Casimir bounds for Fe₉ as a pair of 4-rings joined through a linking site

Sites 1, 2, 4, 5, 6, 8, 9 are Fe³⁺ (s = 5/2); sites 3, 7 are Fe²⁺ (s = 2). H = Σ J Sᵢ·Sⱼ over 10 bonds (model values, cm⁻¹):
J = 60 on 1–2, 1–4, 5–6, 5–8
J = 10 on 1–9, 5–9
J = 6 on 2–3, 3–4, 6–7, 7–8
Bound E₀, the lowest of its 6,998,400 energies, by splitting H into solvable pieces.

Bounds are rounded outwards (lower ones down, upper ones up). Gaps, the slack and its shares come from the printed numbers.

If H is a sum of pieces, E₀ is at least the sum of their lowest eigenvalues. S(A) sums the spins on the sites A, so S(A)² = Σ s(s+1) + 2Σ Sᵢ·Sⱼ. Two such spins of sizes a and b, coupled to c (written a ⊗ b → c), have S(A)·S(B) = [c(c+1) − a(a+1) − b(b+1)]/2. Images are under the 8 symmetries generated by (6 8), (2 4) and (1 5)(2 6)(3 7)(4 8).

Minimizing each bond, E₀ ≥ −4×60×(5/2)×(5/2 + 1) − 2×10×(5/2)×(5/2 + 1) − 4×6×2×(5/2 + 1) = −2443. That would need S₁·S(2,4,9) = −3×8.75 = −26.25, below its minimum −21.25.

A star is a site with some of its neighbours. A linear program shares the couplings among stars:
  10 S₁·S(2,4,9) ≥ −10×(5/2)×(15/2 + 1) = −212.5; likewise S₅·S(6,8,9)
  50 S₁·S(2,4) ≥ −50×(5/2)×(5 + 1) = −750; likewise S₅·S(6,8)
  6 S₃·S(2,4) ≥ −6×2×(5 + 1) = −72; likewise S₇·S(6,8)
Pairs in several pieces get their full J: 50 + 10 = 60 on 1–2 (and pairs equivalent by symmetry). So E₀ ≥ −2×212.5 − 2×750 − 2×72 = −2069. Bicliques such as S(1,3)·S(2,4) gain nothing.

Any state's mean energy bounds E₀ from above. A collinear state with 2, 4, 6, 8, 9 down satisfies every bond and gives −4×375 − 2×62.5 − 4×30 = −1745. In a coupled state Sᵢ acts as gᵢS(A) (projection theorem), with g = 1 at first. Joining A to B adds the energy K times the product S(A)·S(B), where K = Σ J gᵢgⱼ over the bonds between them:
  Align S(2,4) to 5: g = 1/2.
  Align S(6,8) to 5: g = 1/2.
  S₅ with S(6,8), 5/2 ⊗ 5 → 5/2: product (8.75 − 8.75 − 30)/2 = −15, K = 2×60×(1/2) = 60, energy −900; g scales by (8.75 − 15)/8.75 = −5/7 and 12/7.
  S₁ with S(2,4), 5/2 ⊗ 5 → 5/2: product (8.75 − 8.75 − 30)/2 = −15, K = 2×60×(1/2) = 60, energy −900; g scales by (8.75 − 15)/8.75 = −5/7 and 12/7.
  S(1,2,4) with S₉, 5/2 ⊗ 5/2 → 5: product (30 − 8.75 − 8.75)/2 = 6.25, K = 10×(−5/7) = −50/7, energy −625/14; g scales by 1/2 and 1/2.
  S(1,2,4,9) with S₃, 5 ⊗ 2 → 3: product (12 − 30 − 6)/2 = −12, K = 2×6×(3/7) = 36/7, energy −432/7; g scales by (30 − 12)/12 = 3/2 and −1/2.
  S(1,2,3,4,9) with S(5,6,8), 3 ⊗ 5/2 → 11/2: product (35.75 − 12 − 8.75)/2 = 7.5, K = 10×(−5/7)×(3/4) = −75/14, energy −1125/28; g scales by (12 + 7.5)/35.75 = 6/11 and 5/11.
  S(1…6,8,9) with S₇, 11/2 ⊗ 2 → 7/2: product (15.75 − 35.75 − 6)/2 = −13, K = 2×6×(30/77) = 360/77, energy −4680/77.
So E₀ ≤ −2×900 − 625/14 − 432/7 − 1125/28 − 4680/77 < −2007.3, with S = 7/2.

method | certified E₀ | relative gap to −2032.58
10 bonds | ≥ −2443.0 | 20%
+ 15 stars | ≥ −2069.0 | 1.8%
+ 2 bicliques | ≥ −2069.0 | 1.8%
+ mixtures of S(A)², S(B)², S(A)·S(B) (0.3 s) | ≥ −2069.0 | 1.8%
SDP, ⟨O†O⟩ ≥ 0 for O linear in the spins (13 moments, <0.1 s) | ≥ −2448.9 | 20%
SDP, O quadratic (181 moments, 0.1 s) | ≥ −2033.42 | 0.041%
collinear | ≤ −1745.0 | 14%
coupled | ≤ −2007.3 | 1.2%
matrix-product state (80 multiplets kept, S = 7/2, 1 s) | ≤ −2032.58 | 0

Uncertified ⟨Sᵢ·Sⱼ⟩, averaged over images, in the matrix-product state (coupled state in brackets): −7.45 (−7.50) on 1–2, −5.32 (−4.24) on 1–9, −5.73 (−5.10) on 2–3. The last split's slack, −2032.58 + 2069 = 36.42, divides among its pieces by how far their means in that state (from unrounded correlations) exceed their minima:
piece | mean | minimum | share with images
10 S₁·S(2,4,9) | −202.3 | −212.5 | 56%
50 S₁·S(2,4) | −745.3 | −750 | 26%
6 S₃·S(2,4) | −68.7 | −72 | 18%